Thermal correlation of the spin-½ Heisenberg ferromagnet on the kagome lattice with two types of bond at T = 12

The infinite kagome lattice has sites A, B and C in each cell (x,y). With a bare letter meaning cell 0, the bonds of type 1 are the translates of A–B, A–B(−1,0), A–C and A–C(0,−1); those of type 2 are the translates of B–C and B–C(1,−1). Each site has Pauli matrices σ = (X, Y, Z), and H is the sum of −σᵢ·σⱼ over bonds of type 1 and −(1/2) σᵢ·σⱼ over bonds of type 2. Bound ⟨Z₁Z₂⟩, where spin 1 is on A and spin 2 is on B, in any equilibrium state at temperature T = 12 that has all of H's symmetries.

Bounds are rounded outwards (lower ones down, upper ones up), unless marked "about". Gaps come from the printed numbers.

In equilibrium no local operator a can lower the free energy, which gives the energy–entropy balance ⟨a†[H,a]⟩/T ≥ ⟨a†a⟩ ln(⟨a†a⟩/⟨aa†⟩). The right side is convex, and so at least its tangent (1 + t)⟨a†a⟩ − c⟨aa†⟩ whenever c ≥ eᵗ.

Number the nearby sites 3 = B(−1,0), 4 = C, 5 = C(0,−1), 6 = A(1,0), 7 = C(1,−1). Then [H, Z₁] = 2iY₁X₂ − 2iX₁Y₂ + 2iY₁X₃ − 2iX₁Y₃ + 2iY₁X₄ − 2iX₁Y₄ + 2iY₁X₅ − 2iX₁Y₅, and so on. Symmetry, with complex conjugation, reduces the averages needed below to m₁ = ⟨Z₁Z₂⟩, m₂ = ⟨Z₁Z₆⟩, m₃ = ⟨Z₁Z₇⟩, m₄ = ⟨Z₂Z₃⟩, m₅ = ⟨Z₂Z₅⟩ and m₆ = ⟨Z₂Z₄⟩. Each inequality is scaled to whole numbers.

For a lower bound:
a = X₁ has ⟨a†a⟩ = 1, ⟨aa†⟩ = 1 and ⟨a†[H,a]⟩ = 16m₁, and with t = 0, c = 1 gives m₁ ≥ 0.
So m₁ ≥ 0.

For an upper bound:
a = X₁X₂ + Y₁Y₂ + Z₁Z₂ has ⟨a†a⟩ = 3 − 6m₁, ⟨aa†⟩ = 3 − 6m₁ and ⟨a†[H,a]⟩ = 42m₁ − 12m₂ − 6m₃ − 12m₄ − 12m₅, and with t = 0, c = 1 gives 7m₁ − 2m₂ − m₃ − 2m₄ − 2m₅ ≥ 0.
a = X₂ − X₁ + iY₁Z₂ − iZ₁Y₂ has ⟨a†a⟩ = 4 + 4m₁, ⟨aa†⟩ = 4 − 12m₁ and ⟨a†[H,a]⟩ = 16 + 66m₁ + 4m₂ + 2m₃ + 4m₄ + 4m₅ + 16m₆, and with t = 1/2, c = 5/3 gives 12 − 123m₁ + 2m₂ + m₃ + 2m₄ + 2m₅ + 8m₆ ≥ 0.
The positive operator (1 − X₂X₄)(1 − Y₂Y₄) gives 1 − 3m₆ ≥ 0.
Added with weights 1, 1, 2, these make 14 − 116m₁ + 2m₆ ≥ 0. As no m exceeds 1 in size, m₁ ≤ 4/29, about 0.138.

Imposing this for every a on k connected sites, at 12 equally spaced t up to ±0.6875, with stationarity and positive density matrices on k + 1 sites, is a semidefinite program. Gaps are relative to a 14-site cluster's uncertified 0.078.
k | shapes of k sites | unknown averages | m₁ ≥ | m₁ ≤ | gap | time
1 | 2 | 2 | −0.002 | 0.334 | 431% | 0.1 s
2 | 2 | 7 | 0.039 | 0.107 | 87% | 0.2 s
3 | 6 | 54 | 0.059 | 0.096 | 47% | 2 s

At k = 3, the range is [−0.552, 0.334] without the balance inequalities, [0.059, 0.155] with only the negative t, [0.052, 0.097] with only the positive t, and [0.058, 0.097] with four t up to ±0.5625. Leaving out stationarity changes neither end by as much as 0.001. At other temperatures, with the t spaced to suit, it is [0.019, 0.022] at T = 48, [0.035, 0.046] at T = 24, [0.080, 0.193] at T = 6 and [0.086, 0.297] at T = 3.